The best shape of cluster for the Kondo–Heisenberg model on the square lattice with flux π at n = 1

Spin-½ electrons move on an infinite two-dimensional lattice with sites A and B in each cell. Each site i also has a localized spin ½, labelled i′. Each cell's bonds, with the far end's cell offset in brackets, are of two types:
  α: A–B, B–A(1,0), with t = 1
  β: A–A(0,1), with t = 1; B–B(0,1), with t = −1
Each site has four bonds.

  H = Σ_bonds [−t T_ij + J′ S_i′·S_j′] + Σ_sites J_K S_i·S_i′,

with T_ij = Σ_σ (c†_iσ c_jσ + h.c.) and S_i the spin at i. Here J′ = 0.2 and J_K = −4. There is n = 1 electron per site, and e is the ground-state energy per site.

Which of these clusters of four sites gives the highest lower bound on e? Sites are named by position, so B10 is site B of cell (1,0).
  (a) A00 B00 A01 A10
  (b) A00 B00 A01 A02
  (c) A00 B00 B01 A11
  (d) A00 A01 B01 B02
  (e) A00 B00 B01 A10
  (f) A00 A01 B01 A02
  (g) A00 B00 A01 B01

Bounds are rounded outwards (lower ones down, upper ones up). Gaps come from the printed numbers.

Averaging a ground state over the lattice's symmetries keeps its energy and gives equivalent terms equal means. All sites are equivalent. Symmetries may change signs of c, so within a type a hopping on a bond of opposite t counts with a minus sign. So if a cluster operator h has the same total coefficient, for each type of term, as one cell of H, then 2e = ⟨h⟩, which is at least the lowest level λ of h over all sectors of particle number and Sᶻ. Particle–hole symmetry makes a chemical potential unnecessary. A cluster's means refer to the lowest state of h, or to a mixture if there are several. A cell has two α bonds and two β bonds, so with the sites numbered as listed, equal weights are:
cluster | bonds | shape | weight of a bond (α, β) | of a site
(a) | α 12 24, β 13 | path | 1, 2 | 1/2
(b) | α 12, β 13 34 | path | 2, 1 | 1/2
(c) | α 12 34, β 23 | path | 1, 2 | 1/2
(d) | α 23, β 12 34 | path | 2, 1 | 1/2
(e) | α 12 24, β 23 | star | 1, 2 | 1/2
(f) | α 23, β 12 24 | star | 2, 1 | 1/2
(g) | α 12 34, β 13 24 | 4-ring | 1, 1 | 1/2

Upper bounds come from trial states. Uncorrelated sites, filled at random so as to minimize just the on-site terms, have energy −1. A Fermi sea among frozen local spins (hardly any net spin) gives e ≤ −2.2844. Separate strips holding 3/4 of the bonds, in matrix-product states of bond dimension 50, give e ≤ −2.1304. A gap is the distance from a lower bound to −2.2844, relative to the energy −1 + 2.2844 = 1.2844 gained over the uncorrelated sites.

N lists the particle numbers in one optimal mixture, with uncertified probabilities.
cluster | equal weights | optimized weights | gap | N | seconds
(a) | −3.6775 | −3.3124 | 80% | 4 | 0.3
(b) | −3.6775 | −3.3124 | 80% | 4 | 0.3
(c) | −3.3683 | −3.2950 | 79% | 4 | 0.1
(d) | −3.3683 | −3.2950 | 79% | 4 | 0.2
(e) | −3.1898 | −2.9454 | 51% | 3 (0.197), 4 (0.606), 5 (0.197) | 0.2
(f) | −3.1898 | −2.9454 | 51% | 3 (0.197), 4 (0.606), 5 (0.197) | 0.2
(g) | −3.2907 | −3.2907 | 78% | 4 | 0.1

Clusters (e) and (f) tie for best either way. More bonds do not settle it: (g) has 4, against 3 in (e).

The weights of (b) round to
  h = −2 T_12 − 1.91 T_13 − 0.09 T_34 − 6.95 S_1·S_1′ − 0.5 S_2·S_2′ − 0.6 S_3·S_3′ + 0.05 S_4·S_4′ + 0.4 S_1′·S_2′ + 0.38 S_1′·S_3′ + 0.02 S_3′·S_4′.
With 0, 1, 2, … electrons the lowest levels are about −0.40, −4.07, −6.45, −6.593, −6.629, −6.593, −6.45, −4.07, −0.40. The proved minimum gives e ≥ −6.6290/2 = −3.3145. A separate certificate, not shown, has less rounded coefficients, and its own minimum over all particle numbers gives −3.3124.

For (e), h is the sum over rows of the coefficient times the average of the operators.
operators | equal share | mean at equal shares (uncertified) | optimized coefficient, rounded
S_i·S_i′, total −8:
  S_1·S_1′, S_4·S_4′ | 1/2 | 0.22 | 0
  S_2·S_2′ | 1/4 | 0.08 | −7.76
  S_3·S_3′ | 1/4 | 0.12 | −0.24
The terms that leave no choice add −2(T_12 + T_24)/2 − 2(−T_23) + 0.4(S_1′·S_2′ + S_2′·S_4′)/2 + 0.4 S_2′·S_3′.
The levels are about −0.36, −3.93, −5.879, −5.891, −5.891, −5.891, −5.879, −3.93, −0.36. The proved minimum gives e ≥ −5.8907/2 ≥ −2.9454. Equal weights let ⟨S_1·S_1′⟩ exceed ⟨S_2·S_2′⟩ by 0.14, and the optimum brings both to about 0.13.

The gap 0.6610 of (e) splits among the terms of H by the difference of their uncertified means (each T as on the first bond of its type):
term | coefficient per site | mean in the bound | in the best trial state | part of the gap
T_ij on α bonds | −1 | 0.763 | 0.849 | −0.086
T_ij on β bonds | −1 | 1.517 | 0.849 | 0.668
S_i·S_i′ | −4 | 0.125 | 0.121 | 0.016
S_i′·S_j′ on α bonds | 0.2 | −0.262 | −0.250 | 0.002
S_i′·S_j′ on β bonds | 0.2 | −0.556 | −0.250 | 0.061

Two shapes can share H, each adding its own λ. Pairing (e) with (f) gives −2.8056 and with (b) −2.9090, and pairing it with (a), (c), (d) or (g) gains nothing at this precision.

Result: −2.8056 ≤ e ≤ −2.2844, a gap of 41%. The lower bound comes from pairing (e) with (f), by a separate certificate that is not shown.

With J_K and J′ tripled, the optimized bounds become (a) −4.8659, (b) −4.8659, (c) −4.8283, (d) −4.8283, (e) −4.5445, (f) −4.5445 and (g) −4.8266, so the lead is unchanged.